The monomer–dimer gas on a two-dimensional net with coordination 4

The infinite net has sites A and B in each cell (r₁,r₂). The bonds are A–A(1,0), A–B, A–B(0,−1), B–B(0,1) and their translates, where a bare letter means cell 0. Dimers cover bonds, no two sharing a site, with activity z = 2. Bound the pressure p = lim (ln Z)/N per site.

Bounds are rounded outwards (lower ones down, upper ones up). Gaps and percentages come from the printed numbers.

By Heilmann–Lieb the matching polynomial's roots are real, with squares x ≤ 4(4 − 1) = 12. So p is the mean of g(x) = ½ ln(1 + 2x), whose derivatives alternate in sign. By Godsil, ⟨xᵏ⟩ counts closed walks of length 2k on the tree of self-avoiding paths.

From A, the paths of 1, 2, … steps number 4, 12, 34, 94, 262, and the closed walks of 2, 4, … steps 4, 4² + 4×3 = 28, 4³ + 2×4×12 + 4×3² + 34 = 230, then 2040 and 18934.
From B, the paths of 1, 2, … steps number 4, 12, 32, 92, 260, and the closed walks of 2, 4, … steps 4, 4² + 4×3 = 28, 4³ + 2×4×12 + 4×3² + 32 = 228, then 2000 and 18364.
With one ring of 3 bonds per cell, the mean first departs from that on the tree of all non-reversing paths at k = 3: 232 − 6×1/2 = 229.

For k = 0, 1, …, the moments mₖ = ⟨xᵏ⟩ begin 1, 4, 28, 229, 2020, 18649, 177553, 1728563. The means of (12 − x)xᵏ begin 8, 20, 107, 728, 5591, 46235.

A Gauss, Radau or Lobatto rule replaces the spectrum by a few weighted nodes with the same moments up to order K, fixing none, one or both ends of x's range as nodes. The others are the roots of a polynomial that is orthogonal under the weight which vanishes at those ends. The rule integrates a Hermite interpolant of g, whose remainder has one sign, so rules with a node at 0 give lower bounds and the others upper bounds.
K = 1: Lobatto gives (2/3) g(0) + (1/3) g(12), so p ≥ 0.536.
   Gauss gives g(4), so p ≤ 1.099.
K = 2: Radau gives (3/7) g(0) + (4/7) g(7), so p ≥ 0.773.
   Radau gives (16/19) g(5/2) + (3/19) g(12) ≈ 0.7544 + 0.2541, so p ≤ 1.009.
K = 3: Lobatto gives (38/107) g(0) + 0.5622 g(107/20) + (11/133) g(12) ≈ 0 + 0.691 + 0.133, so p ≥ 0.824.
   Gauss, from the roots of 4x² − 39x + 44, gives 0.6224 g((39 − √817)/8) + 0.3776 g((39 + √817)/8) ≈ 0.399 + 0.545, so p ≤ 0.944.
K = 4: Radau, from the roots of 44x² − 556x + 1373, gives (381/1373) g(0) + 0.4569 g(3.366) + 0.2656 g(9.270) ≈ 0 + 0.467 + 0.395, so p ≥ 0.862.
   Radau, from the roots of 152x² − 1228x + 1037, gives 0.54324 g(0.9581) + 0.41023 g(7.121) + (381/8189) g(12) ≈ 0.291 + 0.559 + 0.075, so p ≤ 0.925.
K = 5: Lobatto, from the roots of 1037x² − 11308x + 22751, gives 0.2447 g(0) + 0.4171 g(2.662) + 0.31107 g(8.2430) + 0.02715 g(12) ≈ 0 + 0.3846 + 0.4450 + 0.0437, so p ≥ 0.873.
   Gauss, from the roots of 127x³ − 1964x² + 7465x − 3951, gives 0.4469 g(0.6292) + 0.357775 g(5.05616) + 0.19529 g(9.7792) ≈ 0.18204 + 0.43077 + 0.29521, so p ≤ 0.909.
K = 6: Radau, from the roots of 3951x³ − 72316x² + 373961x − 472891, gives 0.20537 g(0) + 0.35616 g(1.874) + 0.29002 g(6.312) + 0.14845 g(10.12) ≈ 0 + 0.2774 + 0.3787 + 0.2268, so p ≥ 0.882.
   Radau, from the roots of 22269x³ − 305636x² + 995947x − 428465, gives 0.4044 g(0.5058) + 0.3378 g(4.233) + 0.2416 g(8.986) + 0.01621 g(12) ≈ 0.141 + 0.380 + 0.356 + 0.026, so p ≤ 0.903.

Gaps are relative to the last row's midpoint, p ≈ 0.892, and some odd K are skipped.
K | p ≥ | p ≤ | gap/p
6 | 0.882 | 0.903 | 2.4%
7 | 0.886 | 0.898 | 1.3%
8 | 0.8891 | 0.8958 | 0.75%
10 | 0.8911 | 0.8935 | 0.27%
12 | 0.89183 | 0.89270 | 0.098%
14 | 0.89208 | 0.89242 | 0.038%
16 | 0.89218 | 0.89231 | 0.015%
These rules and 16 exact moments took 2 s. The Mayer series begins 4 − 28 + 916/3 − 4040 ≈ −3759, with growing terms. At K = 8, knowing only x ≤ 24 gives p ≤ 0.8968, and having no ceiling p ≤ 0.8975, which multiply the gap by 1.1 and 1.3.

The covered share of the sites is ρ = ⟨zx/(1 + zx)⟩. Its derivatives in x alternate too, and the rules without the top node are Padé approximants. These are the first few.
ρ ≤ 4z/(1 + 4z) ≤ 0.8889
ρ ≥ 4z/(1 + 7z) ≥ 0.5333
ρ ≤ (16z + 44z²)/(4 + 39z + 44z²) ≤ 0.8063
ρ ≥ (176z + 992z²)/(44 + 556z + 1373z²) ≥ 0.6498
ρ ≤ (508z + 4300z² + 3951z³)/(127 + 1964z + 7465z² + 3951z³) ≤ 0.7605
K = 16 gives 0.71974 ≤ ρ ≤ 0.72063. The Bethe approximation, which ignores rings, gives p ≈ 0.8979, and that lies 0.63% of p above the upper bound. As z → ∞, the upper rule for ½⟨ln x⟩ puts the entropy of close-packed dimers at most 0.3039 per site, where the Brègman–Kahn–Lovász bound ln(4!)/8 is 0.3973.